Bazley's bounds for two particles in a three-dimensional trap, with inverse-quartic repulsion

Two particles in ℝ³ have H = ½(p₁² + p₂² + r₁² + r₂²) + V in oscillator units, with V = 20/r⁴ at distance r. E is the second level with relative angular momentum 1 (as for polarized fermions) and an unexcited centre of mass.

Bounds are rounded outwards (lower ones down, upper ones up). Gaps and other percentages come from the printed numbers.

Write the state as f(r) times the free r exp(−r²/4). On f, H = 4 + K + V, and means ⟨…⟩ have the weight r⁴ exp(−r²/2). Here Krᵏ = k rᵏ − k(k + 3) rᵏ⁻², so Kr² = −10 + 2r². ⟨Krᵏ⟩ = 0 gives ⟨r⁻⁴⟩ = 1/3, ⟨r⁻²⟩ = 1/3, ⟨r²⟩ = 5, ⟨r⁴⟩ = 35, ⟨r⁶⟩ = 315 and ⟨r⁸⟩ = 3465.

K has eigenfunctions f₀ = 1 and f₁ = 1 − (1/5)r², at 0 and 2, and ⟨f₁²⟩ = ⟨1 − (2/5)r² + (1/25)r⁴⟩ = 1 − 2 + 7/5 = 2/5. If P projects on the first n, Schwarz's inequality gives Bazley's V ≥ P(PV⁻¹P)⁻¹P. K plus this smaller operator is an n × n matrix with all other levels untouched, so its levels are lower bounds. V⁻¹ = r⁴/20 needs
⟨f₀|r⁴|f₀⟩ = ⟨r⁴⟩ = 35
⟨f₀|r⁴|f₁⟩ = ⟨r⁴ − (1/5)r⁶⟩ = 35 − 63 = −28
⟨f₁|r⁴|f₁⟩ = ⟨r⁴ − (2/5)r⁶ + (1/25)r⁸⟩ = 35 − 126 + 693/5 = 238/5.
Normalized, V⁻¹ ≈ [[1.750, −2.214], [−2.214, 5.950]], which is inverted before rounding.
For n = 2, inverting and adding K gives [[1.079, 0.402], [0.402, 2.317]], with second eigenvalue 1.698 + √(0.619² + 0.402²) ≈ 2.436 < 4, so E − 4 ≥ 2.436.

From above, ⟨1/r⁴ − (1/5)/r²⟩ = 1/3 − 1/15 = 4/15 and ⟨1/r⁴ − (2/5)/r² + 1/25⟩ = 1/3 − 2/15 + 1/25 = 6/25 give the Ritz matrix [[6.667, 8.433], [8.433, 14.000]], with second eigenvalue 10.3335 + √(3.6665² + 8.433²) ≈ 19.529. Here are the bounds on E − 4, with gaps relative to V's shift of this level, about 1.34.
n | lower | upper | gap
2 | 2.436 | 19.529 | 1276%
3 | 3.054 | 3.379 | 24%
4 | 3.277 | 3.373 | 7.2%
8 | 3.333 | 3.353 | 1.5%
16 | 3.3367 | 3.3394 | 0.20%
32 | 3.338638 | 3.338734 | 0.0072%
The last step divides the gap by 0.20/0.0072 ≈ 28, and 53% of the rest is the lower bound's, measured from the middle of the final enclosure. Inner projections and Rayleigh–Ritz on 24 powers of r, odd ones included (0.24 s), give 3.33868899 ≤ E − 4 ≤ 3.33868924. Altogether 7.33868899 ≤ E ≤ 7.33868924.